Effective mass along ∇z from the ground state's density, in a tetragonal lattice with space group P4̄

In the infinite continuum, H = −∇² + (∇²√ρ)/√ρ has ground state √ρ, where

ρ = 1 − 0.3 C₁ − 0.2 C₂ − 0.15 C₃ + 0.3 C₄
C₁ = cos x + cos y
C₂ = cos z
C₃ = cos x sin z − cos y sin z
C₄ = sin x sin y sin z

The coordinates are the phases of the reciprocal basis vectors, in which ∇² = ∂x² + ∂y² + 1.5∂z². For small k along ∇z the lowest band is φ|k|². Bound φ = m/m*, which is also a mean-field condensate's superfluid fraction at this density.

Bounds are rounded outwards (lower ones down, upper ones up). Percentages come from the printed numbers.

For periodic u, the state √ρ exp(iκ(z + u)) has energy κ²J, where J = ⟨ρ|∇(z + u)|²⟩ is a mean over the cell. The best u is exact to order κ², so φ = min J/1.5. Subdividing the cell proves 0.19 ≤ ρ ≤ 1.81, so φ ≥ 0.19. By Cauchy–Schwarz, any conserved current also gives a lower bound. A uniform one gives φ ≥ 1/⟨1/ρ⟩ ≥ 0.83, and straight streamlines (Leggett) the mean of each line's harmonic mean, φ ≥ 0.95. At fixed z, ρ averages to 1 − 0.2 cos z, so the best u(z) gives the harmonic mean of that, φ ≤ 0.980.

Any u has a residual r = ∇·ρ∇(z + u), and correcting it would lower J by exactly ⟨r (−∇·ρ∇)⁻¹ r⟩. Replacing ρ there by its extremes puts the minimum between J − R/0.19 and J − R/1.81, where R = ⟨r (−∇²)⁻¹ r⟩. These 17 waves are needed, with −∇²f = tf:

wave | t | mean square
f₁ = sin z | 1.5 | 1/2
f₂ = cos x cos z − cos y cos z | 2.5 | 1/2
f₃ = sin x sin y cos z | 3.5 | 1/8
f₄ = cos x − cos y | 1 | 1
f₅ = sin x sin y | 2 | 1/4
f₆ = cos x sin z + cos y sin z | 2.5 | 1/2
f₇ = cos 2x cos z − cos 2y cos z | 5.5 | 1/2
f₈ = sin 2z | 6 | 1/2
f₉ = cos(2x + y) cos z − cos(x − 2y) cos z | 6.5 | 1/2
f₁₀ = cos(2x − y) cos z − cos(x + 2y) cos z | 6.5 | 1/2
f₁₁ = cos x cos 2z − cos y cos 2z | 7 | 1/2
f₁₂ = sin x sin y cos 2z | 8 | 1/8
f₁₃ = cos x cos y sin 2z | 8 | 1/8
f₁₄ = cos 2x sin 2z + cos 2y sin 2z | 10 | 1/2
f₁₅ = cos(2x + y) sin 2z + cos(x − 2y) sin 2z | 11 | 1/2
f₁₆ = cos(2x − y) sin 2z + cos(x + 2y) sin 2z | 11 | 1/2
f₁₇ = cos 2x cos 2y sin 2z | 14 | 1/8

∇z·∇C₁ = 0, ∇z·∇C₂ = −1.5 f₁, ∇z·∇C₃ = 1.5 f₂ and ∇z·∇C₄ = 1.5 f₃. So u = 0 has r = 0.3 f₁ − 0.225 f₂ + 0.45 f₃ and R = 0.3²×(1/2)/1.5 + 0.225²×(1/2)/2.5 + 0.45²×(1/8)/3.5 ≈ 0.04736, giving 0.833 ≤ φ ≤ 0.983, which gains nothing from below. Next vary u in f₁, f₂ and f₃.

−∇·(C₁∇f₁) = (3/2) f₆
−∇·(C₂∇f₁) = (3/2) f₈
−∇·(C₃∇f₁) = −(3/2) f₁₁
−∇·(C₄∇f₁) = −(3/2) f₁₂
−∇·(C₁∇f₂) = (7/4) f₇
−∇·(C₂∇f₂) = (1/2) f₄ + 2 f₁₁
−∇·(C₃∇f₂) = (3/2) f₈ − 4 f₁₃ + (5/4) f₁₄
−∇·(C₄∇f₂) = −(5/8) f₁₅ + (5/8) f₁₆
−∇·(C₁∇f₃) = −(9/8) f₉ + (9/8) f₁₀
−∇·(C₂∇f₃) = f₅ + (5/2) f₁₂
−∇·(C₃∇f₃) = −(3/4) f₁₅ + (3/4) f₁₆
−∇·(C₄∇f₃) = (3/8) f₈ − (5/8) f₁₄ + (7/8) f₁₇

With coefficients c₁, c₂ and c₃, J = 1.5 − 0.3 c₁ + 0.225 c₂ − 0.1125 c₃ + 0.75 c₁² + 1.25 c₂² + 0.4375 c₃². Near its minimum, u = 0.2 f₁ − 0.09 f₂ + 0.13 f₃ has J ≈ 1.4526 and
r = −0.005 f₃ − 0.009 f₄ + 0.026 f₅ + 0.09 f₆ − 0.04725 f₇ + 0.025125 f₈ − 0.043875 f₉ + 0.043875 f₁₀ − 0.081 f₁₁ + 0.155 f₁₂ + 0.054 f₁₃ + 0.0075 f₁₄ − 0.0315 f₁₅ + 0.0315 f₁₆ − 0.034125 f₁₇.
Then R ≈ 0.00333 (its largest parts being 49% from f₆, 14% from f₁₁ and 11% from f₁₂), so 0.956 ≤ φ ≤ 0.968. The best u has the symmetry of ∇z·∇ρ, and all such waves up to a cutoff give:

symmetrized waves in u | J/1.5 ≤ | φ ≥ | φ ≤ | width/(1 − φ) | time
7 with t ≤ 3.5 | 0.9671 | 0.9611 | 0.9665 | 16% | 1 ms
17 with t ≤ 6.5 | 0.9667 | 0.9625 | 0.9663 | 11% | 1 ms
39 with t ≤ 11.5 | 0.96575 | 0.96548 | 0.96572 | 0.70% | 1 ms
88 with t ≤ 21.5 | 0.965689 | 0.965655 | 0.965685 | 0.087% | 2 ms
195 with t ≤ 37.5 | 0.9656803 | 0.9656788 | 0.9656802 | 0.0041% | 3 ms
436 with t ≤ 63.5 | 0.96567993 | 0.96567989 | 0.96567992 | 8.7×10⁻⁵% | 12 ms

So 1.03553980 ≤ m*/m ≤ 1.03553985. Second order in ρ − 1 gives 1 − 0.04736/1.5, which is provably too high, by about 8.0% of 1 − φ. Along ∇x, φ lies in [0.9455, 0.9456], so that direction is heavier.

Changing the modulation gives:

ρ | second order | certified φ
1 − 0.15 C₁ − 0.1 C₂ − 0.075 C₃ + 0.15 C₄ | 0.9921 | [0.9919, 0.9920]
1 − 0.2 C₂ − 0.15 C₃ + 0.3 C₄ | 0.9684 | [0.9675, 0.9676]
1 − 0.3 C₁ − 0.15 C₃ + 0.3 C₄ | 0.9884 | [0.9878, 0.9879]
1 − 0.3 C₁ − 0.2 C₂ + 0.3 C₄ | 0.9752 | [0.9730, 0.9731]
1 − 0.3 C₁ − 0.2 C₂ − 0.15 C₃ | 0.9733 | [0.9711, 0.9712]